Order of two Bloch levels at Γ in a body-centred cubic lattice with space group I4̄3d

A particle in the infinite continuum has H = −∇² + V, with

V = C₁ − 2 C₂
C₁ = sin 3x cos y + cos 3x sin z + cyclic
C₂ = sin 3x sin 2y cos z − cos 3x sin y sin 2z + cyclic

Lengths are in units of a/2π and energies of (2πħ/a)²/2m, for a cube of side a. Reciprocal vectors G = (h, j, l) have integer entries with h + j + l even, and |G|² = h² + j² + l².

At Bloch vector k = (0, 0, 0), sector A is even under (x, y, z) → (−y, −z + π, x), and odd under (y + π/2, x + π/2, z + π/2). Sector B is even under (y + π/2, x + π/2, z + π/2) and (−y + π/2, x + π/2, −z + 3π/2). Bound their lowest levels, E_A and E_B, and Δ = E_B − E_A. “+ cyclic” adds the two images, under x → y → z → x, of all the terms before it in its sum.

Bounds are rounded outwards (lower ones down, upper ones up), and each term in a sum's upper bound is rounded up. Percentages and bounds on Δ come from the printed numbers.

Term by term V ≥ −(1×6 + 2×6) = −18, and subdividing the cell proves V ≥ v = −7.25.

Sector A has symmetrized waves of kinetic energy 2, 4, 10, …, of which eleven are needed.

function | kinetic energy t | mean square
f₁ = sin(x + y) + sin(x − y) + cyclic | 2 | 3
f₂ = cos 2x + cos 2y + cos 2z | 4 | 3/2
f₃ = sin 3x cos y − cos 3x sin z + cyclic | 10 | 3/2
f₄ = sin 2x sin 2y sin 2z | 12 | 1/8
f₅ = sin 3x sin 2y cos z + cos 3x sin y sin 2z + cyclic | 14 | 3/4
f₆ = cos 3x cos 2y sin z + sin 3x cos y cos 2z + cyclic | 14 | 3/4
f₇ = sin 4x cos y sin z + cyclic | 18 | 3/8
f₈ = cos 4x sin y cos z + cyclic | 18 | 3/8
f₉ = sin(3x + 3y) + sin(3x − 3y) + cyclic | 18 | 3
f₁₀ = cos 4x cos 2y + cos 4x cos 2z + cyclic | 20 | 3/2
f₁₁ = cos 4x sin 3y cos z − cos 4x sin y cos 3z + cyclic | 26 | 3/4

C₁f₁ = f₂ + f₅ + 2 f₇ − (1/2) f₁₀
C₂f₁ = (1/2) f₃ + 3 f₄ + f₆ − f₈ − (1/2) f₉ − (1/2) f₁₁
Vf₁ = f₂ − f₃ − 6 f₄ + f₅ − 2 f₆ + 2 f₇ + 2 f₈ + f₉ − 0.5 f₁₀ + f₁₁

So f₁ has energy θ = 2, and squared couplings (after normalization) w₂ = 1²/2 = 0.5, w₃ = 1²/2 = 0.5, w₄ = 6²/24 = 1.5, w₅ = 1²/4 = 0.25, w₆ = 2²/4 = 1, w₇ = 2²/8 = 0.5, w₈ = 2²/8 = 0.5, w₉ = 1² = 1, w₁₀ = 0.5²/2 = 0.125 and w₁₁ = 1²/4 = 0.25. W = V − v is nonnegative with mean 7.25 in f₁, so Cauchy–Schwarz gives W ≥ |Wf₁⟩⟨Wf₁|/⟨f₁, Wf₁⟩ (Aronszajn). This rank-one term lifts the lowest level of −∇² + v from −5.25 to at least E, for any E between that and the next level, −3.25, at which Σ w/(t + v − E) ≤ 7.25²/(E + 5.25) − 7.25. At E = −3.28 the left side is 0.5/0.03 + 0.5/6.03 + 1.5/8.03 + 1.25/10.03 + 2/14.03 + 0.125/16.03 + 0.25/22.03 ≤ 16.667 + 0.083 + 0.187 + 0.125 + 0.143 + 0.008 + 0.012 = 17.225 and the right is at least 19.431, so E_A ≥ −3.28. V averages 0 in f₂, so f₁ + u f₂ has energy (2 + u + 2 u²)/(1 + 0.5 u²), and u = −0.45 gives E_A ≤ 1.78.

Sector B starts at t = 0, 2, 4, …, of which seven are needed.

function | t | mean square
g₁ = 1 | 0 | 1
g₂ = sin 3x cos y + sin x cos 3y | 10 | 1/2
g₃ = cos 3x sin z + sin 3y cos z | 10 | 1/2
g₄ = cos x sin 3z + sin y cos 3z | 10 | 1/2
g₅ = sin 3x sin 2y cos z − sin 2x cos 3y sin z | 14 | 1/4
g₆ = cos 3x sin y sin 2z − cos x sin 3y sin 2z | 14 | 1/4
g₇ = sin 2x cos y sin 3z − sin x sin 2y cos 3z | 14 | 1/4

C₁g₁ = g₂ + g₃ + g₄
C₂g₁ = g₅ − g₆ + g₇
Vg₁ = g₂ + g₃ + g₄ − 2 g₅ + 2 g₆ − 2 g₇

Here θ = 0, and w₂ = 1²/2 = 0.5, w₃ = 1²/2 = 0.5, w₄ = 1²/2 = 0.5, w₅ = 2²/4 = 1, w₆ = 2²/4 = 1 and w₇ = 2²/4 = 1. Now W has mean 7.25, and E = −5.26 lies between −7.25 and −5.25. The sum is 1.5/8.01 + 3/12.01 ≤ 0.188 + 0.250 = 0.438, against 7.25²/1.99 − 7.25 ≥ 19.163, so E_B ≥ −5.26. V averages 0 in g₅, so g₁ + u g₅ has energy (−u + 3.5 u²)/(1 + 0.25 u²), and u = 0.14 gives E_B ≤ −0.07.

So far −7.04 ≤ Δ ≤ 3.21, which leaves the order open. Now let P project on a sector's n functions of least kinetic energy, listed above or not. Ritz's upper bound ignores the rest. Schur's lower bound keeps the couplings to them, but lowers V to −7.25 among them. Aronszajn's lowers W = V + 7.25 ≥ 0 to WP(PWP)⁻¹PW, and also bounds the second level, which Temple's inequality needs.

sector | n | Ritz (upper) | Schur | Aronszajn | Temple | (upper − best lower)/splitting | time
A | 1 | 2.00 | −3.36 | −3.28 | no bound | 321% | 4 ms
A | 3 | 1.69 | 0.76 | 0.88 | −0.99 | 49% | 4 ms
A | 7 | 1.37 | 1.15 | 1.16 | 0.43 | 13% | 5 ms
A | 16 | 1.2341 | 1.2271 | 1.2274 | 1.1571 | 0.41% | 5 ms
A | 36 | 1.22847 | 1.22820 | 1.22821 | 1.22393 | 0.016% | 8 ms
A | 80 | 1.2282390 | 1.2282378 | 1.2282378 | 1.2282032 | 7.3×10⁻⁵% | 18 ms
B | 1 | 0.00 | −5.26 | −5.26 | no bound | 320% | 4 ms
B | 3 | 0.00 | −1.61 | −1.42 | no bound | 86% | 4 ms
B | 7 | 0.00 | −0.84 | −0.75 | −7.06 | 46% | 5 ms
B | 18 | −0.406 | −0.422 | −0.421 | −0.566 | 0.91% | 7 ms
B | 43 | −0.4142 | −0.4185 | −0.4183 | −0.4844 | 0.25% | 12 ms
B | 98 | −0.41761 | −0.41779 | −0.41778 | −0.42194 | 0.010% | 34 ms
B | 218 | −0.41775808 | −0.41775892 | −0.41775891 | −0.41779853 | 5.0×10⁻⁵% | 0.1 s

Hence −1.64599791 ≤ Δ ≤ −1.64599588, and B is lower. Among all the levels at this k (uncertified), E_A is band 2 and E_B is band 1.

First-order perturbation theory gives Δ = −2. Second order gives 2 − 0.5/2 − 0.5/8 − 1.5/10 − 1.25/12 − 2/16 − 0.125/18 − 0.25/24 ≈ 1.2910 for A, which is provably too high, by about 3.8% of |Δ|. For B it gives 0 − 1.5/10 − 3/14 ≈ −0.3643, which is provably too high, by about 3.2% of |Δ|.

Against E_A ≈ 1.2282, at n = 7 the Ritz value, 1.3633, is 0.1351 too high and the Schur bound, 1.1533, is 0.0749 too low. The omitted part of the state has mean kinetic energy 20 and mean potential −1.5 (uncertified), where the bound assumes −7.25. Giving every omitted function the least of their kinetic energies, 18, makes the Schur bound 1.1125, which multiplies its error by 1.5. Using the floor −18 instead makes the Schur bound −0.9047, which multiplies its error by 28.